Sums of squares for a spin-½ chain with XX, YY and Z terms

Each site n ∈ ℤ has a spin ½, with Pauli matrices Xₙ, Yₙ, Zₙ, and

H = Σₙ [XₙXₙ₊₁ − 0.5 YₙYₙ₊₁ − Zₙ].

Bound the ground-state energy per site, e, by writing H as a constant plus squares.

Bounds are rounded outwards (lower ones down, upper ones up). Gaps come from the printed numbers.

Term by term, e ≥ −2.5. Anticommuting terms do better: (X₁X₂ − 0.5Y₂Y₃ − Z₂)² = 2.25, so e ≥ −1.5.

A square A†A has a nonnegative mean, and a Pauli string's lies in [−1, 1]. Write ≃ for equality once summed over translates.
A = 9 − 5Z₃ + 2X₁X₂ + 2iX₁Y₂ + X₂X₃ − 3Y₂Y₃ + 4X₃X₄ has A†A = 140 − 8Z₂ − 90Z₃ + 36X₁X₂ + 18X₂X₃ − 54Y₂Y₃ + 6Z₂Z₃ + 72X₃X₄ + 4X₁X₃ + 8X₂X₄ − 20X₁X₂Z₃ − 4X₁Z₂X₃ + 16X₁X₂X₃X₄ ≃ 140 − 98Z₁ + 126X₁X₂ − 54Y₁Y₂ + 6Z₁Z₂ + 12X₁X₃ − 20X₁X₂Z₃ − 4X₁Z₂X₃ + 16X₁X₂X₃X₄.
B = 7 − 9Z₄ + 3iX₁Y₂ − 10X₂X₃ + 2iX₂Y₃ − 11iY₂X₃ + 6X₃X₄ + 7X₄X₅ + 5iY₁X₃ has B†B = 474 − 220Z₂ + 40Z₃ − 126Z₄ − 110Y₁Y₂ − 140X₂X₃ − 44Z₂Z₃ + 84X₃X₄ + 98X₄X₅ − 66X₁X₃ − 120X₂X₄ + 84X₃X₅ + 60X₁Z₂X₃ + 180X₂X₃Z₄ − 24X₂Z₃X₄ − 140X₂X₃X₄X₅ ≃ 474 − 306Z₁ + 42X₁X₂ − 110Y₁Y₂ − 44Z₁Z₂ − 102X₁X₃ + 180X₁X₂Z₃ + 36X₁Z₂X₃ − 140X₁X₂X₃X₄.
The summand of H is then ≃ 0.0076 A†A + 0.00084 B†B − 1.46216 + 0.00184 Z₁ + 0.00712 X₁X₂ + 0.0028 Y₁Y₂ − 0.00864 Z₁Z₂ − 0.00552 X₁X₃ + 0.0008 X₁X₂Z₃ + 0.00016 X₁Z₂X₃ − 0.004 X₁X₂X₃X₄, so e ≥ −1.49304, after subtracting the sizes of the leftover strings.

Matrix-product states of bond dimension χ give e ≤ −1.4416 (χ = 2) and −1.4443 (χ = 4 to 32). From its unrounded means, the best has ⟨A†A⟩ = 1.63 and ⟨B†B⟩ = 19. With their weights these contribute 0.0124 + 0.0160 = 0.0284 to its excess of about 0.0487 over −1.49304, and the leftover strings the rest. The best product state found has −1.2500, which puts the correlation energy at about 0.1943. Gaps to −1.4443 below are fractions of that.

A semidefinite program finds the best squares built from all strings, of limited length, in a window of sites, with leftover terms of H bounded by their size:

most factors | most sites spanned | window | strings | e ≥ | gap | time
1 | 1 | 4 | 13 | −1.579 | 69% | 0.01 s
1 | 1 | 12 | 37 | −1.542 | 50% | 0.02 s
2 | 2 | 4 | 40 | −1.481 | 19% | 0.02 s
2 | 2 | 10 | 112 | −1.4494 | 2.6% | 0.1 s
2 | 3 | 6 | 100 | −1.4536 | 4.8% | 0.08 s
3 | 3 | 4 | 112 | −1.481 | 19% | 0.06 s
3 | 3 | 6 | 208 | −1.4535 | 4.7% | 0.5 s
2 | 3 | 10 | 184 | −1.4464 | 1.1% | 0.6 s
3 | 3 | 8 | 304 | −1.4474 | 1.6% | 4 s
3 | 4 | 6 | 397 | −1.4535 | 4.7% | 3 s

So −1.4464 ≤ e ≤ −1.4443. The lower bound comes from the row (2, 3, 10), by a separate certificate that is not printed. The row (2, 3, 10) falls from −1.4464 to −1.4481 when the squares may not use Yₙ anywhere, −1.4480 without Xₙ, −1.4470 without XₙXₙ₊₁, −1.4470 without XₙXₙ₊₂, −1.4466 without XₙZₙ₊₁, −1.4466 without XₙYₙ₊₁, −1.4466 without YₙXₙ₊₁ and −1.4465 without YₙYₙ₊₁. Other strings, which it uses no more than these, were not tested.

uncertified mean | best row's optimum | trial state
XₙXₙ₊₁ | −0.549 | −0.534
YₙYₙ₊₁ | 0.410 | 0.414
Zₙ | 0.693 | 0.703
ZₙZₙ₊₁ | 0.705 | 0.716
XₙXₙ₊₂ | 0.299 | 0.268
XₙXₙ₊₁Zₙ₊₂ | −0.381 | −0.385
XₙZₙ₊₁Xₙ₊₂ | −0.002 | −0.024
XₙXₙ₊₁Xₙ₊₂Xₙ₊₃ | 0.334 | 0.305